Consistent marginals for a spin-(1, 1, 1, ½) Heisenberg strip with four sites, one triangle and one pendant spin per cell

Each cell n ∈ ℤ has spins aₙ, bₙ, cₙ and dₙ of lengths 1, 1, 1 and ½ (ħ = 1), and

H = Σₙ [aₙ·bₙ − 2 (aₙ·cₙ + bₙ·cₙ + cₙ·dₙ) + cₙ·cₙ₊₁].

Bound the ground-state energy per cell, e, by requiring a cluster's density matrix to look translation invariant.

Gaps and percentages come from the printed, rounded numbers.

On the consecutive sites b₁, c₁, d₁, a₂, b₂, c₂, d₂ (written b₁…d₂), sharing each term equally among its copies gives

K = a₂·b₂ − 2 a₂·c₂ − b₁·c₁ − b₂·c₂ − c₁·d₁ − c₂·d₂ + c₁·c₂,

whose translates add up to H. The lowest sectors of K begin at −6.1063 for total spin 0 (21 multiplets), −6.042 for 1 (51) and −5.841 for 2 (55). So e ≥ −6.107 (bounds are verified and rounded outwards). Averaged over translations, the true state has the same reduced density matrix (marginal) on b₁c₁d₁ and b₂c₂d₂, and minimizing ⟨K⟩ under that condition raises the bound to −5.489. To see what matters, each row below requires one more operator to have the same mean on all its copies in the cluster. Each was picked for its gain and simplicity, from up to 13 tried at that step.

operator | copies' means in the previous optimal density matrix | e ≥ | part of the full gain so far
bₙ·cₙ | 0.98, 0.22 | −5.495 | 99%

The multipliers of these conditions add terms that cancel between translates. Rounded, they give the certificate

K′ = a₂·b₂ − 2 a₂·c₂ − 2 b₂·c₂ − c₁·d₁ − c₂·d₂ + c₁·c₂.

The cluster also holds b₁, which this operator leaves free but the sectors count. The lowest sectors of K′ begin at −5.4943 for total spin 0, −5.4943 for 1 and −5.4943 for 2. So e ≥ −5.495. The full −5.489 uses all the conditions, in a separate certificate.

Matrix-product states of bond dimension χ give e ≤ −5.057 (χ = 2), −5.141 (χ = 4), −5.173 (χ = 8), −5.188 (χ = 16) and −5.191 (χ = 32). The best product state found has −5.000, so the correlation energy is about 0.191. The table's three lower bounds impose no condition, equal means for the terms of H, and equal marginals. The gap from the third to −5.191 is given relative to the correlation energy.

best cluster tried of each length | states | no condition | terms of H | marginals | gap | time
c₁…c₂ | 162 | −5.564 | −5.564 | −5.564 | 195% | 0.6 s
c₁…d₂ | 324 | −5.495 | −5.489 | −5.489 | 156% | 0.3 s
b₁…d₂ | 972 | −6.107 | −5.489 | −5.489 | 156% | 0.5 s
c₁…b₃ | 2916 | −6.873 | −5.489 | −5.489 | 156% | 1 s
d₁…d₃ | 5832 | −5.489 | −5.489 | −5.447 | 134% | 5 s

Hence −5.447 ≤ e ≤ −5.191. The lower bound comes from the marginals on d₁…d₃, by a separate certificate that is not printed. On d₁…d₃, operators outside H close 14% of the gap left at −5.489.

uncertified mean | optimum on 7 spins | on 9 | trial state
aₙ·bₙ | −1.000 | −1.000 | −1.000
aₙ·cₙ | 0.488 | 0.486 | 0.494
bₙ·cₙ | 0.488 | 0.486 | 0.494
cₙ·dₙ | 0.488 | 0.482 | 0.494
cₙ·cₙ₊₁ | −1.563 | −1.537 | −1.225

The optimum has entropy 1.59 bits on b₁…d₂ but 3.37 on b₁c₁d₁, a drop that no translation-invariant state can have. On d₁…d₃ the drop is 1.7 bits.

With coefficient g on O = aₙ·bₙ + cₙ·cₙ₊₁, equal marginals within d₁…d₃ and freshly optimized trial states with χ ≤ 16 give:

g | e ≥ | e ≤ | product state | gap | ⟨O⟩ at the optimum | in the trial state
0.25 | −5.070 | −5.028 | −5.000 | 150% | −0.302 | −0.127
0.5 | −5.151 | −5.063 | −5.000 | 140% | −0.347 | −0.146
1 | −5.447 | −5.188 | −5.000 | 138% | −2.537 | −2.223
1.5 | −6.732 | −6.305 | −5.333 | 44% | −2.602 | −2.247
2 | −8.459 | −7.589 | −6.000 | 55% | −3.861 | −3.325